A donor in a parabolic dot and a magnetic field

The confinement has ω_x = 0.5, ω_y = 0.5 and ω_z = 0.5, and B = 1 lies along z. In effective atomic units and without spin, H = ½(p + A)² + 0.125x² + 0.125y² + 0.125z² − 1/r, with A = (−½y, ½x, 0). Enclose E, the lowest level with L_z = m = −2 and odd parity under z → −z, in the 3D continuum.

Bounds, including intermediate ones, are rounded outwards (lower ones down, upper ones up). Gaps and percentages come from the printed numbers.

In this sector H = H₀ − 1/r with H₀ = ½p² + 0.25ρ² + 0.125z² − 1, where ρ² = x² + y². Its transverse frequency is 0.7071. Its spectrum in the sector starts at E₀ = 3·0.7071 + 1.5·0.5 − 1 ≈ 1.871.

Dropping the harmonic terms leaves the Coulomb level n = 4, so E ≥ −1/32 − 1. By the diamagnetic inequality in the half-space z > 0, 0.165(p + A)² − 1/r ≥ −0.125/0.33. The rest of H is at least 1.5305, so E ≥ 1.1517. The tangent 0.25ρ² ≥ 1.4031 − 1.96875/ρ² turns |m| = 2 into 0.25 and n into 2.25, so dropping the well in z, E ≥ 0.3043. Giving 0.07p² to the attraction puts its level n = 4 at −0.03125/0.14. Then H₀ − 0.07p² starts at 2.8713·√0.86 − 1 ≥ 1.6627. Together, E ≥ 1.4394. From above, the trial function r³ e^(−λr) with nℓ = 4f has ⟨H⟩ = 0.5λ² − 0.25λ − 1 + 4.6875/λ², and λ = 1.8 gives E ≤ 1.6168.

To prove E ≥ ε, show that H − ε has no negative eigenvalue. For a share t of the kinetic energy, write H − ε = [t(p² + λ²)/2 − 1/r] + W. The bracket is diagonal in the Sturmians, which are Coulomb functions with the common exponent λ and ⟨1/r⟩ = 1. Its entries are tλn − 1, with n = radial nodes + ℓ + 1, so only the first few are negative. If W ≥ 0, then W ≥ WP(PWP)⁻¹PW for any projector P (Aronszajn), and with P on a few Sturmians that leaves a finite matrix. For one function φ, with w = ⟨s, Wφ⟩ on each Sturmian s, the determinant changes sign, so that one negative eigenvalue is lifted, if ⟨φ, Wφ⟩ + Σw²/(tλn − 1) < 0. Sturmians left out of a table have w = 0.

Take t = 0.1205, λ = 2 and ε = 1.4517. Then H₀ − 0.06025p² starts at 2.8713·√0.8795 − 1 ≥ 1.6927. That is at least ε + tλ²/2 = 1.6927, so W ≥ 0. For the single Sturmian φ with nℓ = 4f,
  Wφ = [7.036/r − 4.4517 + 0.25ρ² + 0.125z²]φ.
The table has each operator's element between s and φ at λ = 1. By scaling, w is their sum with the weights −4.4517/2 = −2.22585, 0.25/2³ = 0.03125 and 0.125/2³ = 0.015625, plus 7.036 for s = φ.
s (nℓ) | overlap | ρ² | z² | w | tλn − 1 | w²/(tλn − 1)
4f | 4 | 60 | 30 | 0.4764 | −0.036 | −6.304
5f | −√2 | −45√2 | −45√2/2 | 0.6619 | 0.205 | 2.137
6f | 0 | 30 | 15 | 1.172 | 0.446 | 3.080
6h | 0 | −12√5 | 12√5 | −0.4193 | 0.446 | 0.3942
7f | 0 | −√30 | −√30/2 | −0.2140 | 0.687 | 0.06666
7h | 0 | 2√15 | −2√15 | 0.1210 | 0.687 | 0.02131
The last column and ⟨φ, Wφ⟩ = 0.4764 add up to −0.13 < 0. That lifts the bracket's only negative entry, so E ≥ 1.4517.

Now P takes all Sturmians with n ≤ N. The upper bound is Rayleigh–Ritz's in the same shells, with its own λ, and both are checked in interval arithmetic.
N | functions | λ | t | lower | upper | gap/binding | seconds, given λ
4 | 1 | 2 | 0.1205 | 1.451 | 1.62 | 0.41 | 0.03
5 | 2 | 2.6 | 0.0863 | 1.4529 | 1.517 | 0.15 | 0.03
6 | 4 | 2.1 | 0.1132 | 1.4541 | 1.473 | 0.045 | 0.02
8 | 9 | 3 | 0.0699 | 1.45459 | 1.4567 | 0.0051 | 0.01
10 | 16 | 3 | 0.06989 | 1.454659 | 1.45484 | 4.3e-4 | 0.02
13 | 30 | 4 | 0.04408 | 1.4546832 | 1.4546922 | 2.2e-5 | 0.02
17 | 56 | 4 | 0.04407 | 1.45468881 | 1.45468897 | 3.8e-7 | 0.03
With E₀ ≈ 1.871320344, the binding energy obeys 0.41663137 ≤ E₀ − E ≤ 0.41663154, and relative gaps use its lower end. The earlier lower bounds fall short of the best upper one by 597% (free atom), 73% (diamagnetic inequality), 276% (tangent), 3.7% (shared kinetic energy) and 0.72% (one-function projection).

Keeping only the lowest angular momenta, at N = 13 and the same λ, with t searched afresh:
max ℓ | its weight in ψ at N = 17 (uncertified) | lower | upper
3 | 0.9779 | 1.4521 | 1.482
5 | 0.0217 | 1.454660 | 1.45548
7 | 3.3e-4 | 1.4546832 | 1.454708
9 | 4.2e-6 | 1.4546832 | 1.4546924

The best Ritz function's moments (uncertified), with the first trial's in brackets, are ⟨1/r⟩ ≈ 0.426 (0.450), ⟨ρ²⟩ ≈ 3.99 (4.63) and ⟨z²⟩ ≈ 2.69 (2.31).

Other levels, bounded the same way:
sector | level | lower | upper | level − E ≥ | ≤
m = 0, even in z | 1 | −0.14279 | −0.14269 | −1.59748 | −1.59737
m = 0, odd in z | 1 | 0.84798 | 0.84799 | −0.60671 | −0.60669
m = −1, even in z | 1 | 0.51421 | 0.51422 | −0.94048 | −0.94046

Varying a factor on the confining frequencies:
factor | E₀ | binding at least | at most
0.3 | 0.7910 | 0.30015 | 0.30016
0.7 | 1.356 | 0.37276 | 0.37278
1 | 1.871 | 0.41663 | 0.41664
1.4 | 2.631 | 0.47032 | 0.47034